Relaxation rate of a birth–death process with inflow

A count n = 0, 1, 2, … rises by one at rate b(n) = 12 (inflow) and falls by one at rate d(n) = 0.05n(n − 1)(n − 2) + min(n, 5) (three-body loss + service). Bound the generator's gap Δ, with no cut-off on n.

Bounds are rounded outwards (lower ones down, upper ones up), and the constant B in Hardy's inequality is rounded up. Percentages come from the printed bounds.

For any observable f, the differences f(n+1) − f(n) decay under a tridiagonal matrix whose row n is −d(n), a(n) = b(n) + d(n+1), −b(n+1). Constants drop out, so its lowest level is Δ. A positive trial vector with successive ratios v(n) gives Chen's Barta-type bound Δ ≥ inf κ(n), κ = a(n) − d(n)/v(n−1) − b(n+1)v(n).
With v = 1, κ = 0.15n² − 0.15n for n ≥ 5, and runs 1, 1, 1.3, 1.9, 2.8, 3, …. Its least value is at n = 0, so Δ ≥ 1.

From π(n+1)/π(n) = b(n)/d(n+1), the equilibrium π runs 0.00023, 0.0028, 0.017, 0.061, 0.142, 0.213, 0.232, 0.180, 0.099, 0.039, 0.011, 0.0025, …, with median 6. Hardy's inequality gives Δ ≥ 1/(4B), where B is the largest product of a tail's probability and the resistance Σ1/(πb) between it and the median. From the unrounded π, the largest on each side are 0.223 × 0.980 for n ≤ 4 and 0.153 × 0.823 for n ≥ 8. So Δ ≥ 1/(4 × 0.219) ≥ 1.14.

To force κ ≥ x, take p(n) = b(n+1)v(n) from the pivots p(n) = a(n) − x − b(n)d(n)/p(n−1):
n | b | d | a | p at x = 3.77, rounded down | at 3.78, up
0 | 12 | 0 | 13 | 9.23 | 9.22
1 | 12 | 1 | 14 | 8.92 | 8.92
2 | 12 | 2 | 15.3 | 8.83 | 8.83
3 | 12 | 3.3 | 17.2 | 8.94 | 8.94
4 | 12 | 5.2 | 20 | 9.25 | 9.25
5 | 12 | 8 | 23 | 8.85 | 8.85
6 | 12 | 11 | 27.5 | 8.81 | 8.81
7 | 12 | 15.5 | 33.8 | 8.91 | 8.91
8 | 12 | 21.8 | 42.2 | 9.06 | 9.06
9 | 12 | 30.2 | 53 | 9.23 | 9.22
10 | 12 | 41 | 66.5 | 9.42 | 9.36
11 | 12 | 54.5 | 83 | 9.8 | 9.35
12 | 12 | 71 | 102.8 | 12 | 7.9
13 | 12 | 90.8 | 126.2 | – | −15.5
As p(12) ≥ b(13), continue with v = 1. Then κ(13 + j) − 3.77 ≥ 0.15j² + 3.75j + 19.63 ≥ 0, so Δ ≥ 3.77. The pivot −15.5 shows that a finite block has a level at or below 3.78, so Δ ≤ 3.78.

The same two tests, with x optimized:
pivots kept | tail v | Δ ≥ | Δ ≤ | width over the best upper bound | seconds
2 | 1 | 0.999 | 10.1 | 241% | 0.03
4 | 1 | 1.73 | 6.86 | 136% | 0.04
6 | 1 | 2.65 | 5.06 | 64% | 0.03
8 | 1 | 3.55 | 4.07 | 14% | 0.04
10 | 1 | 3.762 | 3.800 | 1.0% | 0.04
12 | 1 | 3.77363 | 3.77457 | 0.025% | 0.04
14 | 1 | 3.77385 | 3.77387 | <0.001% | 0.04

So 3.77385 ≤ Δ ≤ 3.77387, a width of under 0.001% of the upper bound. Hardy reaches 30% of that bound, and v = 1 reaches 26%. The test function n has ⟨b⟩/Var n ≈ 12.0/2.83, about 1.12 times that bound (uncertified).